Delsarte–Yudin bounds for 157 particles on the sphere S⁴ with the inverse-cube repulsion 1/r³

N = 157 classical particles lie on the unit sphere in ℝ⁵, and r is the chord between two. The energy E sums 1/r³ over all 12246 pairs, and E₀ is its minimum.

Bounds are rounded outwards (lower ones down, upper ones up). Gaps come from the printed bounds, and shares of the gap are rounded so that they add up.

With t = x·y = 1 − r²/2, a pair has f(t) = 1/(2 − 2t)^(3/2). The zonal polynomials of S⁴ are P₁ = t, P₂ = (5t² − 1)/4, P₃ = (7t³ − 3t)/4, P₄ = (21t⁴ − 14t² + 1)/8, P₅ = (33t⁵ − 30t³ + 5t)/8, P₆ = (429t⁶ − 495t⁴ + 135t² − 5)/64, P₇ = (715t⁷ − 1001t⁵ + 385t³ − 35t)/64, … By the addition theorem, each structure factor S_k = 1 + (2/157) Σ_pairs P_k(t) is a sum of squares. For h = Σ c_k P_k,
E = 12324.5 c₀ − 78.5 h(1) + Σ_pairs (f − h) + 78.5 Σ_(k≥1) c_k S_k,
so E₀ ≥ 12324.5 c₀ − 78.5 h(1) if h ≤ f and c₁, c₂, … ≥ 0.

Where should h touch f? The uniform moments are ⟨t^j⟩ = 0, 1/5, 0, 3/35, 0, 1/21, 0, 1/33, 0, … If S₁ to S_m vanished, a particle's 156 partners would have Σ t^j = 157⟨t^j⟩ − 1 = −1, 152/5, −1, 436/35, −1, 136/21, −1, 124/33, −1, … up to j = m. Rule m, the Gauss or Radau quadrature for these sums, puts w partners at each root t of a polynomial. As f's derivatives are nonnegative, its Hermite interpolant there is an h ≤ f. Each has c_k ≥ 0, and proves E₀ ≥ 78.5 Σ w f. The last column is the rule's own 1 + Σ w P_(m+1)(t), which no real configuration can make negative. All entries are calculated from the unrounded t and w.
m | polynomial | t (w) | f(t) | lower bound | S_(m+1)
1 | 156t + 1 | −0.006 (156) | 0.3502 | 4288 | −38
2 | (t + 1)(775t − 147) | −1 (25.71), 0.190 (130.29) | 0.1250, 0.4847 | 5209 | −42
3 | 755t² + 20t − 147 | −0.455 (76.79), 0.428 (79.21) | 0.2015, 0.8177 | 6299 | −17
4 | (t + 1)(1029t² − 254t − 147) | −1 (7.57), −0.274 (88.98), 0.521 (59.44) | 0.1250, 0.2458, 1.067 | 6768 | −18
5 | 959t³ + 70t² − 391t − 10 | −0.664 (34.94), −0.025 (81.66), 0.616 (39.39) | 0.1648, 0.3404, 1.487 | 7232 | −8.9
6 | (t + 1)(2667t³ − 609t² − 889t + 87) | −1 (2.92), −0.525 (48.48), 0.094 (73.6), 0.659 (31) | 0.1250, 0.1877, 0.4102, 1.776 | 7434 | −8.7
7 | 2247t⁴ + 420t³ − 1358t² − 140t + 87 | −0.778 (16.58), −0.324 (55.46), 0.220 (59.99), 0.696 (23.98) | 0.1491, 0.2319, 0.5136, 2.105 | 7585.3 | −3.8
8 | (t + 1)(2871t⁴ − 204t³ − 1566t² + 68t + 87) | −1 (1.22), −0.683 (24.64), −0.228 (55.63), 0.274 (53), 0.709 (21.5) | 0.1250, 0.1619, 0.2597, 0.5716, 2.247 | 7630.1 | −1.7
9 | 1716t⁵ + 1155t⁴ − 1140t³ − 630t² + 120t + 35 | −0.889 (4.85), −0.605 (27.21), −0.182 (53.04), 0.292 (50.04), 0.712 (20.86) | 0.1362, 0.1738, 0.2750, 0.5934, 2.284 | 7639.2 | 4.4
At m = 10, the rule has a root outside (−1, 1). Rule 9 has S₁₁ = 5.9, S₁₂ = −3.1, S₁₃ = −2.0, S₁₄ = 2.6, S₁₅ = 0.87.

For an explicit h of degree 7, round the nodes to −0.8, −0.8, −0.3, −0.3, 0.2, 0.2, 0.7, 0.7 (doubled where h is tangent). Calculated unrounded and shown to 5 decimals, f's divided differences are
order 0: 0.1464, 0.1464, 0.23853, 0.23853, 0.49411, 0.49411, 2.15166, 2.15166
order 1: 0.122, 0.18425, 0.27523, 0.51116, 0.92645, 3.3151, 10.75829
order 2: 0.1245, 0.18194, 0.47186, 0.83059, 4.77731, 14.88637
order 3: 0.11488, 0.28992, 0.71745, 3.94672, 20.21812
order 4: 0.17504, 0.42754, 3.22927, 16.2714
order 5: 0.2525, 1.86782, 13.04213
order 6: 1.07688, 7.44954
order 7: 4.24844
h = 0.1464 + 0.122(t + 0.8) + 0.1245(t + 0.8)² + 0.11488(t + 0.8)²(t + 0.3) + 0.17504(t + 0.8)²(t + 0.3)² + 0.2525(t + 0.8)²(t + 0.3)²(t − 0.2) + 1.07688(t + 0.8)²(t + 0.3)²(t − 0.2)² + 4.24844(t + 0.8)²(t + 0.3)²(t − 0.2)²(t − 0.7)
= 0.34854 + 0.5436t + 0.84155t² + 0.56404t³ − 1.18734t⁴ + 0.44903t⁵ + 5.75016t⁶ + 4.24844t⁷
= 0.6889 + 1.53595 P₁ + 2.13096 P₂ + 2.33813 P₃ + 2.07522 P₄ + 1.55075 P₅ + 0.85783 P₆ + 0.38028 P₇.
Here f − h = (t + 0.8)²(t + 0.3)²(t − 0.2)²(t − 0.7)² f⁽⁸⁾(ξ)/40320 ≥ 0, h(1) = 11.55802 and E₀ ≥ 7583.

Rule 9 violates S₁₂ ≥ 0. Linear programs go further, with h ≤ f proved in interval arithmetic.
degree | k > 9 held at S_k ≈ 0 | nearest shells t (w) with w ≥ 0.01, uncertified | lower bound | next S_k ≤ −0.002 (k ≤ 28) | seconds
12 | 12 | −0.165 (50.55), 0.296 (49.21), 0.712 (20.76) | 7640.3 | S₁₃ = −4.2 | 0.04
13 | 12, 13 | −0.065 (33.35), 0.31 (45.61), 0.713 (20.47) | 7643.0 | S₁₄ = −2.0 | 0.04
14 | 12, 13, 14 | 0.016 (26.47), 0.321 (42.11), 0.714 (20.3) | 7644.3 | S₁₅ = −1.1 | 0.05
15 | 12, 13, 14, 15 | 0.062 (24.42), 0.328 (39.61), 0.714 (20.22) | 7644.9 | S₁₉ = −0.64 | 0.06
28 | 12, 13, 14, 15, 19 | 0.077 (23.27), 0.33 (38.95), 0.715 (20.21) | 7644.9 | – | 0.08

The best of 1000 numerical descents has, numerically, 105 kinds of site, with t from −1 to 0.781. Its verified energy gives 7644.9 ≤ E₀ ≤ 7674.2. Random positions average 12246, so the correlation energy (the amount that the upper bound saves) is 4572. Relative to the correlation energy, the gap is 74% at degree 1, 54% at 2, 30% at 3, 20% at 4, 9.7% at 5, 5.3% at 6, 1.9% at 7, 0.96% at 8, 0.77% at 9, 0.74% at 12, 0.68% at 13, 0.65% at 14, 0.64% at 15 and 0.64% at 28.

Of the remaining gap of 29.3, Σ (f − h) supplies 40.0% (all shares are uncertified, and from unrounded values). Here the trial's pairs are assigned to the relaxed optimum's nearest shell in t:
r | partners, relaxed | partners, trial | share of gap
0.756 | 20.2 | 20.65 | 35.6%
1.158 | 39.0 | 40.27 | 4.0%
1.359 | 23.3 | 24.06 | 0.1%
1.562 | 31.7 | 21.13 | under 0.1%
1.638 | 16.7 | 27.13 | under 0.1%
1.793 | 11.5 | 5.81 | under 0.1%
1.866 | 12.5 | 15.96 | 0.1%
1.991 | 1.18 | 0.98 | 0.2%
The S_k supply 60.0%, with 11.5% from those that the next table leaves out. Forbidding P_k at degree 28 adds the last column to the relative gap. A 0 means zero within the solvers' tolerance.
k | c_k | relaxed S_k | trial S_k | share of gap | loss
1 | 1.62 | 0 | 1.8×10⁻⁶ | under 0.1% | 115%
2 | 2.34 | 0 | 0.00011 | 0.1% | 66%
7 | 0.827 | 0 | 0.028 | 6.2% | 3.8%
8 | 0.362 | 0 | 0.31 | 30.5% | 0.76%
9 | 0.0941 | 0 | 0.16 | 4.1% | 0.080%
10 | 0 | 6.0 | 5.7 | 0% | 0
11 | 0 | 1.4 | 0.11 | 0% | 0
12 | 0.0286 | 0 | 0.99 | 7.6% | 0.080%

No slack term can exceed the gap, so a ground state has every r ≥ 0.29 (by interval bounds on the last f − h; the trial's least is 0.662) and S₁ ≤ 29.3/(78.5c₁) ≤ 0.24, or |Σx| ≤ 6.2.